Using the spin of an open shell in a 2-RDM bound: 6 electrons in 6 orbitals of the triplet C[C]C1C=C1

The triplet C₅H₆ (SMILES C[C]C1C=C1, with its heavy atoms numbered from the left). Bond lengths in Å: C1–C2 1.45; C1–H6 1.10. We keep 6 electrons in 6 localized ROHF/6-31G orbitals of the triplet, and freeze the other 30. Filled in the mean field: 1 = σ(C1–C2), 2 = σ(C1–H6). Half filled: 3 = sp(C2), 4 = p(C2). Empty: 5 = σ*(C1–H6), 6 = σ*(C1–C2).

H = Σ h_pq E_pq + ½ Σ (pq|rs)(E_pq E_rs − δ_qr E_ps), where E_pq = a_p†a_q + b_p†b_q, and a and b annihilate up and down electrons. Our bounds are for this finite model, defined by these rounded integrals, with h_pq = h_qp, (pq|rs) = (qp|rs) = (rs|pq) and all others zero. Repulsion integrals under 15 were replaced by their mean field. All energies are in millihartree.
h11 = −3162, h22 = −2638, h33 = −2245, h44 = −2156, h55 = −1781, h66 = −2120, h12 = −143, h13 = 38, h15 = −43, h16 = 55, h23 = 78, h25 = −231, h26 = −109, h35 = −8, h36 = 92, h56 = 1
(11|11) = 704, (11|22) = 406, (11|33) = 461, (11|44) = 460, (11|55) = 412, (11|66) = 645, (22|22) = 666, (22|33) = 264, (22|44) = 261, (22|55) = 622, (22|66) = 423, (33|33) = 585, (33|44) = 473, (33|55) = 266, (33|66) = 458, (44|44) = 502, (44|55) = 260, (44|66) = 453, (55|55) = 628, (55|66) = 431, (66|66) = 642
(12|12) = 19, (13|13) = 40, (14|14) = 42, (15|15) = 17, (16|16) = 145, (23|23) = 16, (25|25) = 154, (26|26) = 20, (34|34) = 38, (36|36) = 32, (46|46) = 27, (56|56) = 22
(11|12) = 15, (11|13) = −23, (11|16) = −22, (11|23) = −29, (11|25) = 93, (11|26) = 31, (11|35) = 15, (11|36) = −28, (22|12) = 25, (22|13) = −39, (22|15) = 22, (22|16) = 82, (22|23) = 47, (22|26) = 17, (22|35) = −34, (22|36) = −29, (33|13) = 46, (33|16) = −97, (33|23) = −45, (33|25) = 29, (33|26) = 15, (33|35) = 42, (44|13) = 17, (44|16) = −99, (44|23) = −34, (44|25) = 31, (44|26) = 15, (44|35) = 29, (55|12) = 15, (55|13) = −36, (55|16) = 90, (55|23) = 44, (55|35) = −33, (55|36) = −32, (66|13) = −26, (66|23) = −22, (66|25) = 101, (66|26) = 24, (66|35) = 19, (66|36) = −18
(12|13) = −15, (12|15) = 15, (12|26) = 16, (12|56) = 16, (13|16) = −25, (14|34) = 20, (14|46) = −31, (15|56) = 18, (16|23) = 20, (16|25) = 41, (16|36) = −28, (23|25) = −18, (25|35) = 25, (26|56) = 17

How cheaply can we narrow the window on the energy E of the lowest triplet, and how much comes from its spin alone? The variational 2-RDM (two-electron reduced density matrix) lower bound, or bootstrap, is a semidefinite program. Its unknowns are the one- and two-body moments (expectation values), and it minimizes ⟨H⟩ under conditions that the true state meets. The moments that it finds, the minimizer, need not be those of any state. They can be taken real, and averaged over spin rotations and the changes of orbitals' signs that leave H unchanged. For an open shell, averaging over rotations makes the program smaller but the bound weaker. We start with the sum rules ⟨N⟩ = 6, ⟨E_pq N⟩ = 6⟨E_pq⟩ and ⟨S²⟩ = 2, and with ⟨O†O⟩ ≥ 0 for every O that removes two electrons (the P condition), adds two (Q) or moves one (G). Our plan from the start is to take the state with Sz = S in place of the average over rotations. In the first step we compare that with some cheap conditions, and then we set a target for the gap. At each later step we try further conditions, going on to larger ones, up to a limit, if none gains much. We shortlist them by their results, and from that list keep the cheapest that meets the target, or else the cheapest that gains at least three quarters as much as the best.

For orbital 1, say, α1 = a1†a1, β1 = b1†b1, α1′ = 1 − α1, n1 = E11, m1 = 2 − n1, q1 = n1 − 1, S1 is its spin, and z1, s1 and d1 project on zero, single and double occupation. A configuration lists the number of electrons in each orbital. The upper bound comes from a trial state, here the lowest triplet eigenvector, at −9846.703. Its main configurations, with their weights rounded down, are 221100 98.2%, 201120 0.77%, 021102 0.47%, 121101 0.18%, 111111 0.10%, 120102 0.03%. Numbers are computed in floating point unless they are called proved. Proved bounds are rounded outwards. Unproved energies and gains can be off by 1 in their last digit, as we round them so that they add up. Working uses the printed numbers, an expectation value given without working uses the unrounded moments, and a 0 may be a small number rounded.

Step 1. P, Q and G give −9851.685, which leaves a gap of 4.982. We show a few of the moments, rounded, in units of 10⁻⁴. We mostly pick ones that differ a lot from the trial state's, or that a test below depends on.
moment | meaning | trial state | minimizer
d6 | σ*(C1–C2) doubly occupied | 53 | 86
z2 | σ(C1–H6) empty | 82 | 96
S2·S4 | spin correlation of σ(C1–H6) and p(C2) | 1 | 35
S3·S5 | spin correlation of sp(C2) and σ*(C1–H6) | 0 | −44
S3·S6 | spin correlation of sp(C2) and σ*(C1–C2) | 3 | 25
S4·S5 | spin correlation of p(C2) and σ*(C1–H6) | 1 | 23
E61 | an electron from σ(C1–C2) to σ*(C1–C2) | 28 | 42
Against the trial state, the minimizer changes the terms of H that move no electrons by +5.85. Among the others, it saves most on moving an electron from σ(C1–C2) to σ*(C1–C2) (−3.41), then a pair from σ(C1–C2) to σ*(C1–C2) (−1.54), then two electrons from σ(C1–C2) and σ(C1–H6) to σ*(C1–H6) and σ*(C1–C2) (−1.12).

In this step we search separately for inequalities that involve the total spin, and reserve up to two numbered tests for them, even if other kinds of test promise more. To find the other numbered tests, we scan thousands of simple inequalities at the minimizer, and pick a few that it breaks, favouring short ones with a large estimated gain.

(1) Let T = S1 + S4 + S6, the spin of σ(C1–C2), p(C2) and σ*(C1–C2), and R = S − T. They must couple to spin 1, so T·S = ½(S² + T² − R²) is 0 if T² = 0, and otherwise has these ranges: T² = ¾, −½ to 1; T² = 2, −1 to 2; T² = 15/4, −3/2 to 5/2. So 4 T² − 3 T·S ≥ 0.
⟨T²⟩ = ⟨¾ s1 + ¾ s4 + ¾ s6 + 2 S1·S4 + 2 S1·S6 + 2 S4·S6⟩ = ¾(10) + ¾(9983) + ¾(5) + 2(−12) + 2(−3) + 2(−18) = 7432.5
⟨T·R⟩ = ⟨S1·S2 + S1·S3 + S1·S5 + S2·S4 + S3·S4 + S4·S5 + S2·S6 + S3·S6 + S5·S6⟩ = −3 + 17 + 3 + 35 + 2495 + 23 + 3 + 25 + (−4) = 2594
With T·S = T² + T·R, ⟨4 T² − 3 T·S⟩ = ⟨T² − 3 T·R⟩ = 7432.5 − 3(2594) = −349.5, which is impossible. The trial state gives 18.8.

(2) While σ(C1–H6) holds one electron, the other orbitals have spin ½ or 3/2, to make 1 in all. Then S2·S = ½(S² + S2² − (S − S2)²) is 1 or −½. So S2·S ≤ s2.
⟨S2·S⟩ = ⟨¾ s2 + S1·S2 + S2·S3 + S2·S4 + S2·S5 + S2·S6⟩ = ¾(14) + (−3) + (−1) + 35 + (−8) + 3 = 36.5
⟨s2 − S2·S⟩ = 14 − 36.5 = −22.5, which is impossible. The trial state gives 12.6. Mixing in 22.5/35.1 ≈ 64% of the trial state would repair it, so alone it can close at most that much of the gap.

(3) The spin of sp(C2) can couple to σ*(C1–C2) only while that holds one electron, and S3·S6 is −¾ in a singlet and ¼ in a triplet. So S3·S6 ≤ ¼ s6.
⟨¼ s6 − S3·S6⟩ = ¼(5) − 25 = −23.75, which is impossible. The trial state gives 6.3.

Erdahl's T1 condition is ⟨O†O + OO†⟩ ≥ 0 for any sum O of products of three annihilators. The three-body terms cancel. T2 is like T1, but for products of a creator followed by two annihilators. Braces limit O to some orbitals. Three sets in braces give the orbitals for each of O's three factors. Doublet or quartet limits O to that spin. We can ask that a few orbitals have a positive reduced density matrix, with only the electron numbers and spins that the other orbitals can complete. Its higher moments are new unknowns, shared with any other condition on those orbitals.
A condition's cost is its number of Lagrange multipliers: one for an equation or inequality, and r(r + 1)/2 for each spin block with r rows, which makes 2034 for P, Q and G. Its least eigenvalue is that of its matrix at the current minimizer, in the moments' units, with a row for each distinct product of operators. Its gain is the rise in the bound when we add it and solve again. A density matrix has a row for each allowed state. Higher moments are chosen to make the least eigenvalue as large as possible, even where kept conditions share them.
Instead of averaging over rotations, we can take the member |ψ⟩ of the multiplet with Sz = S. Its up and down moments are then separate unknowns, the sum rules say that N↑ − 4, N↓ − 2 and S₊ = Σ a_p†b_p annihilate it, and each block has one change in Sz instead of one spin.
To search for good orbitals for a type of condition, we estimate the gains of many choices, solve with up to three of the most promising, and list the best. Other candidates may just take the orbitals of a numbered test. In all we solve with 14 conditions, and list 9.
condition | cost | least eigenvalue | gain
(2) alone | 1 | – | 0.009
(2) for every choice of orbitals | 6 | – | 0.106
density matrix of {3,6} | 15 | −12 | 0.112
(1) for every choice of orbitals | 20 | – | 0.387
(3) for every choice of orbitals | 30 | – | 0.339
quartet T2 on {1,4,6} | 45 | −31 | 1.343
density matrix of {1,4,6} | 103 | −5.1 | 2.610
T1 on {4,6}{1,3,4}{1,3,6} | 181 | −50 | 2.107
P, Q and G for Sz = S | 5772 | – | 4.296
Taking Sz = S gains most in this table, but we put a low cap on the others' cost. Adding all of T1 instead would gain 4.249 at a cost of 2695. As planned, we take Sz = S from now on, and the gap falls to 0.686. We set a target of 0.1.

Step 2. The unit is now 10⁻⁵.
moment | meaning | trial state | minimizer
m1m2 | holes in σ(C1–C2) times holes in σ(C1–H6) | 174 | 445
n5n6 | electrons in σ*(C1–H6) times electrons in σ*(C1–C2) | 136 | 390
q3q4 | excess electrons in sp(C2) times excess electrons in p(C2) | 0 | −11
α3 − β3 | spin density of sp(C2) | 99831 | 99804
α5 − β5 | spin density of σ*(C1–H6) | 33 | 60

The negative eigenvalues of the whole T1 matrix, over spin orbitals, add up to −1298 in those units, with most weight on products of the orbitals 256 (11%), 156 (10%), 126 (9%) and 116 (7%). Those of T2 add up to −5922, led by 1†25 (6%), 6†25 (6%), 2†16 (6%) and 5†16 (5%).

(4) X = β3 + α4 + β4 − 1 takes integer values, so X(X − 1) ≥ 0.
⟨½X(X − 1)⟩ = ⟨1 − β3 − α4 − β4 + β3α4 + β3β4 + α4β4⟩ = 100000 − 113 − 99871 − 130 + 100 + 3 + 2 = −9, which is impossible. The trial state gives 0.

(5) This tests the amplitude for moving a pair from σ*(C1–H6) to σ*(C1–C2) with the T2 operators u = a6†a2a5, v = b5†a2b6 and w = a6†a3a5, writing (u,v) for ⟨u†v + vu†⟩.
(u,u) = ⟨α2α5α6′ + α2′α5′α6⟩ = ⟨α5 − α2′α5 + α2′α6 − α5α6⟩ = 964 − 902 + 88 − 109 = 41
(v,v) = ⟨α2β5′β6 + α2′β5β6′⟩ = ⟨β6 + α2′β5 − α2′β6 − β5β6⟩ = 667 + 811 − 114 − 76 = 1288
(w,w) = ⟨α3α5α6′ + α3′α5′α6⟩ = ⟨α6 + α3α5 − α3α6 − α5α6⟩ = 795 + 912 − 746 − 109 = 852
(u,v) = ⟨a6†b6†b5a5⟩ = 265
(u,w) = ⟨a3†a2α5 − a3†a2α6⟩ = −173 − (−18) = −155
(v,w) = 0
For O = 6u − v + w, (O,O) = 36(41) + 1288 + 852 − 12(265) + 12(−155) − 2(0) = −1424, which is impossible. The trial state gives 852. So alone it can close at most 1424/2276 ≈ 63% of the gap.

Spin-resolved P, Q and G count only the part of O|ψ⟩ whose spin equals its Sz = M ≥ 0. With O′ = [S₊, O] and O″ = [S₊, O′], its squared norm is ⟨O†O⟩ − ⟨O′†O′⟩/(2M + 2) + ⟨O″†O″⟩/(2(2M + 2)(2M + 3)).
We solve with 14 conditions, and list 11.
condition | cost | least eigenvalue | gain
(4) alone | 1 | – | 0.004
(5) alone | 1 | – | 0.053
(5) with any coefficients | 6 | −38 | 0.053
density matrix of {1,6} | 26 | – | 0.005
T1 on {1,2,6} | 92 | −54 | 0.106
T2 on {4,5} | 116 | −7.2 | 0.000
T2 on {1,3,6}†{2}{2,5} | 168 | −12 | 0.000
T1 on {1,2}{1,5,6}{2,5,6} | 526 | −71 | 0.277
spin-resolved Q | 906 | −3.2 | 0.006
spin-resolved P | 906 | −3.5 | 0.005
spin-resolved G | 3960 | −56 | 0.058
We keep T1 on {1,2}{1,5,6}{2,5,6}, and the gap falls to 0.409.

Step 3.
moment | meaning | trial state | minimizer
m1n5 | holes in σ(C1–C2) times electrons in σ*(C1–H6) | 162 | 351
q4n5 | excess electrons in p(C2) times electrons in σ*(C1–H6) | 0 | 43
α3 − β3 | spin density of sp(C2) | 99831 | 99797
α5 − β5 | spin density of σ*(C1–H6) | 33 | 49
E51E62 | electrons from σ(C1–C2) to σ*(C1–H6) and from σ(C1–H6) to σ*(C1–C2) | 2766 | 2073

The negative eigenvalues of T1 add up to −640, led by 256 (11%), 125 (8%), 156 (7%) and 255 (6%). Those of T2 add up to −2697, led by 1†25 (5%), 6†25 (5%), 5†25 (4%) and 2†25 (4%).

(6) An orbital that is empty or doubly occupied acts as a spin ½ (Anderson's pseudospin), which adding a pair flips. W = ¼[(n4 − 1)(n5 − 1) + (E45² + E54²)] is a product of the pseudospins of p(C2) and σ*(C1–H6). It is ¼ or −¾ if neither is singly occupied, and otherwise 0. So W ≤ ¼(1 − s4).
⟨¼(1 − s4) − W⟩ = ⟨¼ α5 + ¼ β5 + ½ α4β4 − ¼ α4α5 − ¼ β4α5 − ¼ α4β5 − ¼ β4β5 − a5†b5†b4a4⟩ = ¼(947) + ¼(898) + ½(1) − ¼(936) − ¼(33) − ¼(892) − ¼(27) − 0 = −10.25, which is impossible. The trial state gives 0.

We solve with 20 conditions, and list 12. From a long list like this one we also drop some at random, but never the best of all.
condition | cost | least eigenvalue | gain
density matrix of {4,5} | 26 | – | 0.003
(6) for every choice of orbitals | 30 | – | 0.004
T1 on {2,3,4} | 92 | −21 | 0.005
T1 on {1,2,6} | 92 | 1.5 | 0.000
T2 on {4,5} | 116 | −21 | 0.003
T1 on {4}{1,2,6}{1,2,6} | 168 | −7.2 | 0.007
density matrix of {2,3,5} | 205 | – | 0.020
T1 on {2,3,5,6} | 620 | −26 | 0.101
spin-resolved P | 906 | −2.1 | 0.003
spin-resolved Q | 906 | −3.4 | 0.004
T2 on {2,5,6}†{5}{1,2,3,5} | 1020 | −17 | 0.021
spin-resolved G | 3960 | −39 | 0.058
The last addition has cut the gain of T1 on {1,2,6} from 0.106 to 0.000. We keep T1 on {2,3,5,6}, and the gap falls to 0.308.

Step 4.
moment | meaning | trial state | minimizer
m1n5 | holes in σ(C1–C2) times electrons in σ*(C1–H6) | 162 | 358
m1q4 | holes in σ(C1–C2) times excess electrons in p(C2) | 0 | −5
α3 − β3 | spin density of sp(C2) | 99831 | 99805
α5 − β5 | spin density of σ*(C1–H6) | 33 | 49
E51E62 | electrons from σ(C1–C2) to σ*(C1–H6) and from σ(C1–H6) to σ*(C1–C2) | 2766 | 2099
Against the trial state, the minimizer changes the terms of H that move no electrons by +0.70. Among the others, it saves most on moving two electrons from σ(C1–C2) and σ(C1–H6) to σ*(C1–H6) and σ*(C1–C2) (−0.17), then an electron from σ(C1–C2) to σ*(C1–C2) (−0.11), then a pair from σ(C1–C2) to σ*(C1–H6) (−0.10).

The negative eigenvalues of T1 add up to −433, led by 125 (11%), 256 (10%), 156 (9%) and 126 (7%). Those of T2 add up to −1914, led by 5†25 (5%), 1†25 (4%), 6†25 (4%) and 2†25 (4%).

(7) X = α1′ + α4 + β4 − 1 takes integer values, so X(X − 1) ≥ 0.
⟨½X(X − 1)⟩ = ⟨1 − α1′ − α4 − β4 + α1′α4 + α1′β4 + α4β4⟩ = 100000 − 633 − 99871 − 131 + 627 + 1 + 2 = −5, which is impossible. The trial state gives 0.

T2′ extends T2 by letting each of its two squares add its own single annihilators, on any of the same orbitals, to O.
We solve with 20 conditions, and list 12.
condition | cost | least eigenvalue | gain
(7) alone | 1 | – | 0.002
density matrix of {1,4} | 26 | – | 0.002
density matrix of {1,4,6} | 205 | – | 0.007
T1 on {1,6}{5,6}{1,2,5} | 400 | −13 | 0.011
T1 on {1,2,3,5} | 620 | −11 | 0.035
spin-resolved Q | 906 | −1.7 | 0.001
spin-resolved P | 906 | −1.4 | 0.002
T2 on {1,4,6} | 1422 | −5.2 | 0.003
T2′ on {1,4,6} | 1896 | −5.3 | 0.004
T1 on {1,2,3,5,6} | 2660 | −32 | 0.219
T2 on {1,2,3,5,6}†{5}{1,2,3,5} | 2790 | −19 | 0.028
spin-resolved G | 3960 | −12 | 0.040
We keep T1 on {1,2,3,5,6}, and the gap falls to 0.089.

That meets the target. All three spin-resolved conditions, in place of our additions, would leave 0.621. Leaving out each addition in turn would lose 0.000, 0.000 and 0.219. So T1 on {2,3,5,6}, the costliest that the target can spare, could now be dropped, which would save 620 and leave a gap of 0.089. For comparison, P, Q and G for Sz = S would leave 0.066 with all of T1 at a cost of 8610, or 0.002 with all of T2′ at a cost of 109632.

For the conditions that we kept, the Lagrange multipliers write H as a constant plus terms with nonnegative expectation values (a sum-of-squares certificate, too long to print). Rounding them and the trial state, checking in exact arithmetic and rounding the result outwards proves −9846.793 ≤ E ≤ −9846.702.
Evaluating the certificate in the trial state shows where the remaining gap is, rounded so as to add up: 0.001 in P, 0.004 in Q, 0.065 in G and 0.019 in T1 on {1,2,3,5,6}. The other conditions have under 0.001 each.